Bounds on the lowest ²Σu⁺ and ⁴Σu⁺ levels of B₂⁷⁺ at R = 2 bohr

Three electrons move in the continuum around fixed nuclei: B(1) and B(2) are a distance R apart, where R = 2. In atomic units Ĥ = h₁ + h₂ + h₃ + 1/r₁₂ + 1/r₁₃ + 1/r₂₃, with h = −∇²/2 − 5/r_B(1) − 5/r_B(2). Energies omit the nuclear repulsion, 25/2 = 12.5. The point group is D∞h, of whose rotations about the z axis only multiples of 45° are used to sort the states. In each of the sectors ²Σu⁺ (transforming like z) and ⁴Σu⁺, the levels are E₀ ≤ E₁ ≤ …, with each multiplet counted once. Enclose E₀.

Bounds are rounded outwards (lower ones and ρ down, upper ones up). Percentage gaps come from the printed numbers.

The simplest bound unites the centres. With the hydrogen-like g_A = −∇²/2 − 10/r_A, h = (1/2)g_B(1) + (1/2)g_B(2), so dropping the repulsion and filling each g's shells gives at least −112.5 for doublets (1s² 2s) and −75 for quartets (1s 2s 2p). The states of h below −2.45 are counted by the eigenvalues above 1 of its Birman–Schwinger kernel. Expanding that in 1300 Sturmians, with a bound on the rest, shows that eigenvalue number 27 is at most 0.988, so there are only 26: 5×σg + 5×σu + 3×πu + 2×πg + δg + δu + φu. Gaussian orbitals |i⟩ approximate those, and 2×σg + πu + πg + 2×σu more allow for correlation. Bounds on their residuals prove h ≥ Σ eᵢ|i⟩⟨i| − 2.45(1 − P), where P projects on all 34. These are the main ones used below, with their radius about the centre of charge and their e:

orbital | √⟨r²⟩ | e
1σg | 1.05 | −15.020
1σu | 1.05 | −15.003
2σg | 0.878 | −6.829
1πu | 1.26 | −5.818
1πg | 1.4 | −5.248
3σg | 1.8 | −5.119
2σu | 1.8 | −5.016
1δg | 1.8 | −3.689
4σg | 2.0 | −3.614
5σg | 2.9 | −2.831

Without repulsion a configuration has its bare energy, the sum of its e. Bazley's projection restores part of the repulsion: by Cauchy–Schwarz, 1/r₁₂ is at least the operator that is (Q r₁₂ Q)⁻¹ on a set Q of orbital pairs and 0 elsewhere. One use of it is to split Ĥ into pairs, as half the sum of hᵢ + hⱼ + 2/rᵢⱼ. Each term is then above −29.016 (³Σu⁺) as a triplet and −29.016 (¹Σg⁺) as a singlet. That gives (3/4)(−29.016 − 29.016) ≥ −43.524 for doublets, which have on average 3/2 pairs of each kind, and (3/2)(−29.016) ≥ −43.524 for quartets, whose three pairs are all triplets. With the three projected repulsions kept together, a state with an electron outside P is only known to lie above the other two electrons' bound plus that electron's −2.45. That is a ceiling on the bounds, at −29.520 − 2.45 = −31.970 for doublets and −29.519 − 2.45 = −31.969 for quartets. With all pairs in Q, the sectors with the lowest bounds are:

sector | lowest configuration | bare | configurations | E₀ ≥
²Σu⁺ | (1σg)² 1σu | −15.020 − 15.020 − 15.003 = −45.043 | 897 | −41.372
²Σg⁺ | 1σg (1σu)² | −15.020 − 15.003 − 15.003 = −45.026 | 897 | −41.344
²Πu | (1σg)² 1πu | −15.020 − 15.020 − 5.818 = −35.858 | 1151 | −33.756
²Πg | 1σg 1σu 1πu | −15.020 − 15.003 − 5.818 = −35.841 | 1146 | −33.720
²Δg | (1σg)² 1δg | −15.020 − 15.020 − 3.689 = −33.729 | 777 | −32.134
⁴Σu⁺ | 1σg 1σu 2σg | −15.020 − 15.003 − 6.829 = −36.852 | 364 | −34.587
⁴Πg | 1σg 1σu 1πu | −15.020 − 15.003 − 5.818 = −35.841 | 540 | −33.772
⁴Πu | 1σg 1σu 1πg | −15.020 − 15.003 − 5.248 = −35.271 | 526 | −33.179
⁴Σg⁺ | 1σg 1σu 2σu | −15.020 − 15.003 − 5.016 = −35.039 | 364 | −33.160
⁴Δu | 1σg 1σu 1δg | −15.020 − 15.003 − 3.689 = −33.712 | 352 | −32.134

The next bare energies in ²Σu⁺ are 1σg 1σu 2σg at −36.852, 1σg 1σu 3σg at −35.142 and (1σg)² 2σu at −35.056. The next bare energies in ⁴Σu⁺ are 1σg 1σu 3σg at −35.142, 1σg 1σu 4σg at −33.637 and 1σg 1σu 5σg at −32.854. With Q limited to pairs of the lowest orbitals (21 s in all), the ceiling and the first two levels' bounds are:

orbitals | ²Σu⁺ ceiling | E₀ ≥ | E₁ ≥ | ⁴Σu⁺ ceiling | E₀ ≥ | E₁ ≥
2 | −31.979 | −41.772 | −36.359 | −31.979 | −36.359 | −34.649
3 | −31.977 | −41.752 | −34.758 | −31.976 | −34.800 | −34.646
5 | −31.977 | −41.751 | −34.756 | −31.976 | −34.800 | −34.646
8 | −31.975 | −41.729 | −34.750 | −31.975 | −34.795 | −33.560
12 | −31.973 | −41.674 | −34.595 | −31.973 | −34.670 | −33.341
19 | −31.973 | −41.665 | −34.582 | −31.973 | −34.659 | −33.339
26 | −31.972 | −41.646 | −34.559 | −31.972 | −34.642 | −33.310
30 | −31.970 | −41.577 | −34.534 | −31.970 | −34.622 | −33.287
34 | −31.970 | −41.372 | −34.471 | −31.969 | −34.587 | −33.256

For a normalized ψ of K symmetrized correlated Gaussians, λ = ⟨Ĥ⟩ is an upper bound and r = (Ĥ − λ)ψ is the residual. If λ < ρ ≤ E₁, then (Ĥ − E₀)(Ĥ − ρ) ≥ 0, which gives Temple's E₀ ≥ λ − ‖r‖²/(ρ − λ). Even with half its kinetic energy, h is certified to stay above −33. So with T the electrons' kinetic energy and any s > 0, Ĥ + c ≥ (T + s)/2 for c = 99 + s/2. Dividing the product by Ĥ + c discounts the residual's short wavelengths, and gives the weighted bound E₀ ≥ λ − μ(ρ + c)/(ρ − λ) for a certified μ ≥ 2⟨r|(T + s)⁻¹|r⟩. Both norms are rounded up far enough to cover the rounding of λ.

²Σu⁺ has ρ = −34.48, s = 20 and c = 109:

K | λ | ‖r‖² | μ | Temple's bound | weighted bound | seconds
4 | −40.390 | 389 | 1.17 | −106.3 | −55.143 | 0.2
8 | −40.889 | 280 | 0.343 | −84.6 | −44.878 | 0.3
16 | −41.028 | 160 | 0.0688 | −65.5 | −41.811 | 0.8
32 | −41.053 | 70.1 | 0.0111 | −51.8 | −41.179 | 2.9
64 | −41.0580 | 30.5 | 0.00154 | −45.70 | −41.0755 | 9.9
128 | −41.05857 | 12.6 | 0.000183 | −42.98 | −41.06065 | 37
256 | −41.058637 | 7.33 | 2.85×10⁻⁵ | −42.18 | −41.058960 | 140

In the last row ρ − λ = 6.578637, so the weighted bound subtracts 2.85×10⁻⁵·74.52/6.578637 ≤ 0.000323.

⁴Σu⁺ has ρ = −33.26, s = 20 and c = 109:

K | λ | ‖r‖² | μ | Temple's bound | weighted bound | seconds
4 | −34.262 | 233 | 0.325 | −266.8 | −58.829 | 0.2
8 | −34.442 | 118 | 0.119 | −134.3 | −42.068 | 0.4
16 | −34.516 | 83.7 | 0.0483 | −101.2 | −37.429 | 0.9
32 | −34.541 | 49.5 | 0.0138 | −73.2 | −35.357 | 2.5
64 | −34.547 | 23.1 | 0.00255 | −52.5 | −34.698 | 10
128 | −34.5482 | 12.3 | 0.000441 | −44.10 | −34.5742 | 32
256 | −34.54841 | 9.15 | 9.75×10⁻⁵ | −41.66 | −34.55415 | 110

In the last row ρ − λ = 1.28841, so the weighted bound subtracts 9.75×10⁻⁵·75.74/1.28841 ≤ 0.00574.

Here are the lower bounds together. In brackets is each one's gap to the best upper bound, relative to the ionization energy (the ion's ground energy, from a separate trial function, less this level's upper bound: −29.508 + 41.058 = 11.550 for ²Σu⁺) and the mean electron repulsion (2.245 for ⁴Σu⁺).

method | ²Σu⁺ | ⁴Σu⁺
united centres | −112.5 (619%) | −75 (1802%)
bare | −45.043 (34%) | −36.852 (103%)
pairs | −43.524 (21%) | −43.524 (400%)
Bazley, 34 orbitals | −41.372 (2.7%) | −34.587 (1.7%)
Temple | −42.18 (9.7%) | −41.66 (317%)
weighted | −41.058960 (0.0028%) | −34.55415 (0.26%)
E₀ ∈ | [−41.058960, −41.058637] | [−34.55415, −34.54841]

⁴Σu⁺ − ²Σu⁺ is in [6.504487, 6.510550], and the first row whose bound on ⁴Σu⁺ proves that order is "bare". Adding 12.5 for the centres puts ²Σu⁺ above −28.559, at least 5.913 above separated ground-state B³⁺ + B⁴⁺ (at most −(5 − 5/16)² − 25/2 ≤ −34.472, by a screened 1s² trial function). With only ²Σg⁺ ≥ −41.344 from Bazley's projection, this does not prove ²Σu⁺ to be the lowest doublet. The lowest quartet is ⁴Σu⁺, as the same methods give ⁴Πg ≥ −33.772, ⁴Πu ≥ −33.179, ⁴Σg⁺ ≥ −33.160 and at least −32.134 in every other sector. The last trial functions have these means, which are not bounds (Σ runs over the electrons or their pairs, and equivalent centres are averaged):

state | kinetic energy | r₁₂ | Σ1/rᵢⱼ | Σ1/r_B(1)
²Σu⁺ | 34.390 | 1.51 | 3.811 | 7.926
⁴Σu⁺ | 27.989 | 1.57 | 2.245 | 6.478